Bounds on the magnetization curve of the spin-1/2 Heisenberg antiferromagnet on a modulated kagome lattice, J = (1, 1/2, 1/4, 1)

Spins 1/2 sit on an infinite kagome lattice with a periodic pattern of couplings. Its 2D cell has six sites (A1 to A4, B, C), and C(−1,0) is C shifted by (−1,0) cells. Each cell's twelve bonds form four symmetry classes:
class 1, J₁ = 1: A1–A2, A3–A4 (making dimers)
class 2, J₂ = 1/2: A1–B, A2–B, A3–B, A4–B (making four-arm stars)
class 3, J₃ = 1/4: A1–C, A2–C(−1,0), A3–C(0,−1), A4–C(−1,−1) (making four-arm stars)
class 4, J₄ = 1: A1–A2(1,0), A3–A4(1,0) (making dimers)
H = Σ J Sᵢ·Sⱼ − h Σ Sᶻᵢ counts each bond once, with ħ = 1. Bound the ground-state energy per site e at every h ≥ 0, and the field h* at which all spins become polarized.

Decimal bounds and ranges are rounded outwards (lower ends down, upper ends up), the cone's coefficient of sin²θ up and its highest h down. Gaps come from the rounded bounds.

Let c₁, c₂, c₃, c₄ be the mean of ⟨S·S⟩ over each class, and m that of ⟨Sᶻ⟩, which by site letter is m = (2/3)m(A) + (1/6)m(B) + (1/6)m(C). Then e = (1/3)c₁ + (1/3)c₂ + (1/6)c₃ + (1/3)c₄ − hm. A piece with total spin T has Tᶻ ≤ T, so any rising line under its levels, plotted against T, is an operator inequality in Tᶻ. Averaged over the piece's symmetry copies, it holds for these means in any state. S₁, S₂, … are a piece's spins as listed, and a sum of spins shares its letter with its quantum number.

The bond A1–A2 has levels −3/4, 1/4 at T = 0, 1, so c₁ ≥ max[−3/4, 2m(A) − 3/4].
The bond A1–B likewise gives c₂ ≥ max[−3/4, m(A) + m(B) − 3/4].
The bond A1–C likewise gives c₃ ≥ max[−3/4, m(A) + m(C) − 3/4].
The bond A1–A2(1,0) likewise gives c₄ ≥ max[−3/4, 2m(A) − 3/4].
(a) On the triangle {A1, A2, B}, T = S₁+S₂+S₃ gives S₁·S₂ + S₁·S₃ + S₂·S₃ = (1/2)T(T+1) − 9/8. Its lowest level for each T is −3/4, 3/4 at T = 1/2, 3/2, and Tᶻ averages to 2m(A) + m(B). So
  c₁ + 2c₂ ≥ max[−3/4, 3m(A) + (3/2)m(B) − 3/2].
(b) The triangle {A1, C, A2(1,0)} has the levels of (a), and Tᶻ averages to 2m(A) + m(C). So
  2c₃ + c₄ ≥ max[−3/4, 3m(A) + (3/2)m(C) − 3/2].
(c) On the two-arm star {A1, A2, A2(1,0)}, K = S₂+S₃ and T = S₁+K give S₁·K = (1/2)T(T+1) − (1/2)K(K+1) − 3/8. Its lowest level for each T is −1, 1/2 at T = 1/2, 3/2, and Tᶻ averages to 3m(A). So
  c₁ + c₄ ≥ max[−1, (9/2)m(A) − 7/4].

Minimizing e under these, with c₁ ≤ 1/4, c₂ ≤ 1/4, c₃ ≤ 1/4, c₄ ≤ 1/4, |m(A)| ≤ 1/2, |m(B)| ≤ 1/2 and |m(C)| ≤ 1/2, gives a broken line:
h | optimal c₁, c₂, c₃, c₄ | optimal m(A), m(B), m(C) | e ≥
0 to 5/4 | −1/4, −1/4, 0, −3/4 | 0, 1/2, 1/2 | −5/12 − (1/6)h
5/4 to 3/2 | −1/2, −1/8, 1/16, −1/2 | 1/8, 1/4, 1/2 | −35/96 − (5/24)h
3/2 to 19/8 | −1/2, 1/16, 1/16, −1/2 | 1/8, 1/2, 1/2 | −29/96 − (1/4)h
above 19/8 | 1/4, 1/4, 1/4, 1/4 | 1/2, 1/2, 1/2 | 7/24 − (1/2)h
As e is concave in h, and its slope is at least −1/2, only the corners need proof, each by a positive combination of the inequalities:
  h = 0: e = (1/12)c₄ + (1/6)(c₁ + 2c₂) + (1/12)(2c₃ + c₄) + (1/6)(c₁ + c₄) ≥ −1/16 − 1/8 − 1/16 − 1/6 = −5/12
  h = 5/4: e = (1/12)(−m(C)) + (1/12)(c₄ − 2m(A)) + (1/36)(c₁ + 2c₂) + (5/72)(2c₁ + 4c₂ − 6m(A) − 3m(B)) + (1/24)(4c₃ + 2c₄ − 6m(A) − 3m(C)) + (1/6)(c₁ + c₄) ≥ −1/24 − 1/16 − 1/48 − 5/24 − 1/8 − 1/6 = −5/8
  h = 3/2: e = (1/8)(−m(C)) + (1/48)(c₁ − 2m(A)) + (5/48)(c₄ − 2m(A)) + (1/12)(2c₁ + 4c₂ − 6m(A) − 3m(B)) + (1/24)(4c₃ + 2c₄ − 6m(A) − 3m(C)) + (7/48)(c₁ + c₄) ≥ −1/16 − 1/64 − 5/64 − 1/4 − 1/8 − 7/48 = −65/96
  h = 19/8: e = (7/48)(−m(B)) + (13/48)(−m(C)) + (1/6)(c₁ − 2m(A)) + (1/4)(c₄ − 2m(A)) + (1/12)(2c₁ + 4c₂ − 6m(A) − 3m(B)) + (1/24)(4c₃ + 2c₄ − 6m(A) − 3m(C)) ≥ −7/96 − 13/96 − 1/8 − 3/16 − 1/4 − 1/8 = −43/48

Trial states give upper bounds. In the cone state the spins have azimuth 0° at A1, 150° at A2, 0° at A3, 150° at A4, 255° at B, 105° at C, advancing by 45° and 0° per cell along the axes, and one polar angle θ. So e ≤ −0.1796 sin²θ + (7/24) cos²θ − (1/2)h cos θ, which is least at cos θ ≈ 0.5305 h, up to 1.
State 1 has each class-1 bond at its lowest level with T = Tᶻ = 0, and the other spins up: c₁ = −3/4, c₂ = 0, c₃ = 0, c₄ = 0 and m = 1/6, so e ≤ −1/4 − (1/6)h.
State 2 has all spins up: c₁ = 1/4, c₂ = 1/4, c₃ = 1/4, c₄ = 1/4 and m = 1/2, so e ≤ 7/24 − (1/2)h.

The pieces are added one at a time below. Gaps are relative to 0.250, the size of the trial energy at h = 0. The last column is what the inequalities allow once e is at most the trial energy, before that is rounded.
h | e ≥ from bonds | with (a) | with (b) | with (c) | e ≤ | gap | m over its saturated value
0 | −0.875 | −0.625 | −0.500 | −0.417 | −0.250 (state 1) | 67% | ≤ 0.55
0.5 | −0.875 | −0.667 | −0.584 | −0.500 | −0.333 (state 1) | 67% | ≤ 0.60
1 | −0.875 | −0.709 | −0.667 | −0.584 | −0.416 (state 1) | 67% | ≤ 0.70
1.5 | −0.917 | −0.792 | −0.750 | −0.678 | −0.500 (state 1) | 71% | 0.11 to 0.91
2 | −0.959 | −0.875 | −0.834 | −0.803 | −0.708 (state 2) | 38% | 0.29 to 1.00

Above h = 19/8 the lower bound equals the polarized state's energy, so h* ≤ 19/8 = 2.375. The cone is lower than that state up to h = 1.885. Small tilts εu, with u = 0, 0, −1, 1, 0, 0 on A1, A2, A3, A4, B, C, do better. As Σ(uᵢ − uⱼ)² is 4, 2, 2 and 4 by class, they change a cell's energy by ε²/2 times hΣSᵢuᵢ² − ΣJSᵢSⱼ(uᵢ − uⱼ)² = h − 19/8, which is negative for h < 19/8. So h* = 19/8 exactly.